A lower bound from overlapping impurity models for a C₁₄H₁₄ dianion with one hexagon in the Hubbard model

The neutral parent is C₁₄H₁₄, with the SMILES [CH2]C(=C)c1cc(C=C)c([CH2])c(C=C)c1. Its 14 carbons, numbered in that order, have one π orbital each, and the 14 bonds are 1–2–3, 4–5–6–7–8, 9–10, 11–12–13, 2–4, 4–14, 6–9, 9–11 and 11–14. The Hamiltonian is H = −t Σ hᵢⱼ + U Σ nᵢ↑nᵢ↓, where hᵢⱼ = Σσ (c†ᵢσ cⱼσ + h.c.) hops along a bond. Here t = 1 and U = 2, so energies are in units of t.

We bound E₀, the lowest energy of this finite lattice model with 16 π electrons, by writing H as small impurity models plus free electrons.

Bounds are rounded outwards (lower ones down, upper ones up). Gaps and their percentages come from the printed numbers.

The Hückel levels are ±2.370, ±1.839, ±1.618, ±1 (twice), ±0.618 and 0 (twice), so 16 free electrons close a shell below a gap of 0.618. The best determinant found, which breaks spin symmetry with |n↑ − n↓| up to 0.24, gives −7.566 and a matrix-product state of bond dimension 320 gives E₀ ≤ −8.295. The difference, 0.729, serves as the correlation energy.

Let P be the spin-summed density matrix of free electrons at a temperature τ. For τ = 0.5, the best of seven tried for single atoms, the chemical potential is 0.36 and the occupations, each rounded from its full value, are 1.99, 1.98, 1.96, 1.88 (×2), 1.75, 1.34 (×2), 0.74, 0.43 (×2), 0.15, 0.10 and 0.03. In P, atom i is tied to just one other orbital, its bath fᵢ ∝ Σ Pᵢⱼcⱼ over j ≠ i. Since 2n↑n↓ = (n − 1)² + (n − 1), we take from H, for each atom, the two-orbital piece (nᵢ − 1)² − vΣσ(c†ᵢσfᵢσ + h.c.) + a(nᵢ − 1) + b(Σσ f†ᵢσfᵢσ − 1), with fᵢ normalized. What remains has no interaction, and the lowest energies of all the parts add up to a lower bound, although the fᵢ overlap. A piece's lowest energy is taken over all electron numbers. Below, fᵢ is row i of 100P, rounded and without its smallest entries, for the first of the equivalent atoms; v, a and b are tuned; and the slack is the piece's mean in the symmetry-averaged trial state less its bound.

atoms | fᵢ ∝ | v | a | b | energy ≥ | slack
1, 3 | 56c₂ − 11c₃ − 7c₅ − 7c₁₄ − 5c₄ | 0.21 | −0.85 | −0.11 | −0.2270 | 0.190
2 | 56c₁ + 56c₃ + 41c₄ − 4c₅ − 4c₆ − 4c₁₁ − 4c₁₄ | 0.95 | −0.79 | −0.41 | −1.4866 | 0.101
4 | 51c₅ + 51c₁₄ + 41c₂ − 11c₉ − 5c₁ − 5c₃ − 5c₇ − 5c₁₂ − 4c₆ + 4c₁₀ − 4c₁₁ | 0.55 | −0.64 | −0.38 | −0.7200 | 0.066
5, 14 | 51c₄ + 51c₆ − 12c₁₁ − 9c₈ − 7c₁ − 7c₃ − 6c₇ − 6c₁₀ − 5c₁₄ − 4c₂ − 3c₉ + 3c₁₂ + 3c₁₃ | 0.4 | −0.67 | −0.27 | −0.4702 | 0.078
6, 11 | 51c₅ + 48c₇ + 44c₉ − 12c₁₄ − 8c₈ − 7c₁₀ − 4c₂ − 4c₄ − 4c₁₂ | 0.52 | −0.68 | −0.39 | −0.6685 | 0.071
7, 12 | 64c₈ + 48c₆ − 7c₁₀ − 6c₅ − 5c₄ − 4c₉ − 4c₁₁ + 3c₁₄ | 0.54 | −0.63 | −0.35 | −0.7037 | 0.063
8, 13 | 64c₇ − 9c₅ − 8c₆ − 7c₉ + 3c₁₀ + 3c₁₄ | 0.34 | −0.73 | −0.22 | −0.3941 | 0.060
9 | 58c₁₀ + 44c₆ + 44c₁₁ − 11c₄ − 7c₈ − 7c₁₃ − 4c₇ − 4c₁₂ − 3c₅ − 3c₁₄ | 0.87 | −0.5 | −0.33 | −1.3150 | 0.066
10 | 58c₉ − 7c₆ − 7c₇ − 7c₁₁ − 7c₁₂ − 6c₅ − 6c₁₄ + 4c₄ + 3c₈ + 3c₁₃ | 0.34 | −0.75 | −0.21 | −0.3913 | 0.049

The 14 pieces add up to at least −8.8399. H's one-body matrix less theirs has eigenvalues e = −0.174, 0.450, 0.585, 0.863, 0.929, 0.930, 0.931, 0.933, 0.938 (twice), 1.153, 1.566, 1.602 and 2.166, and the remainder is Σ e(n − 1) over those orbitals, plus (U/2)(16 − 14) = 2. With 16 electrons Σ e(n − 1) is at least −2.916, so E₀ ≥ 2 − 2.916 − 8.8399 = −9.7559. The 14 pieces' slacks add up to 1.206, which is 83% of the 1.4609 between this and the upper bound. The pieces take so much hopping that the gap at the Fermi level shrinks from 0.618 to almost nothing in the remainder.

With P unrounded, τ sets how far the baths reach. A piece can also be a bond with its baths (orthogonalized to it and each other), any one-body terms and tuned shares of U. Each bound is found and verified in about 0.2 s for atoms and 0.8 s for bonds, and gaps are shares of the correlation energy.

τ | neighbours' share of Σ Pᵢⱼ², i ≠ j | E₀ ≥ from 14 atoms | gap | E₀ ≥ from 14 bonds | gap
0.1 | 83% | −9.786 | 205% | −8.955 | 91%
0.2 | 88% | −9.760 | 201% | −8.971 | 93%
0.3 | 91% | −9.705 | 193% | −8.971 | 93%
0.5 | 95% | −9.699 | 193% | −8.961 | 91%
0.7 | 97% | −9.777 | 203% | −8.978 | 94%
1 | 99% | −9.891 | 219% | −9.013 | 98%
2 | 99.8% | −10.039 | 239% | −9.087 | 109%

At τ = 0.1, the 19 connected triples with their baths (up to six orbitals, 37 s) give E₀ ≥ −8.671, a gap of 52%. Without baths, the bounds and gaps are −12.891 (630%) for atoms, −11.064 (380%) for bonds, −9.975 (230%) for triples and −9.313 (140%) for connected sets of four. At best, −8.671 ≤ E₀ ≤ −8.295. At other U, the best of those temperatures give:

U | best determinant | E₀ ≤ | τ | E₀ ≥ from atoms | gap | τ | E₀ ≥ from bonds | gap
0.5 | −14.547 | −14.607 | 0.1 | −14.713 | 177% | 0.1 | −14.642 | 58%
4 | −0.114 | −1.877 | 0.7 | −4.195 | 131% | 1 | −2.883 | 57%
8 | 10.495 | 8.459 | 2 | 5.085 | 166% | 1 | 7.046 | 69%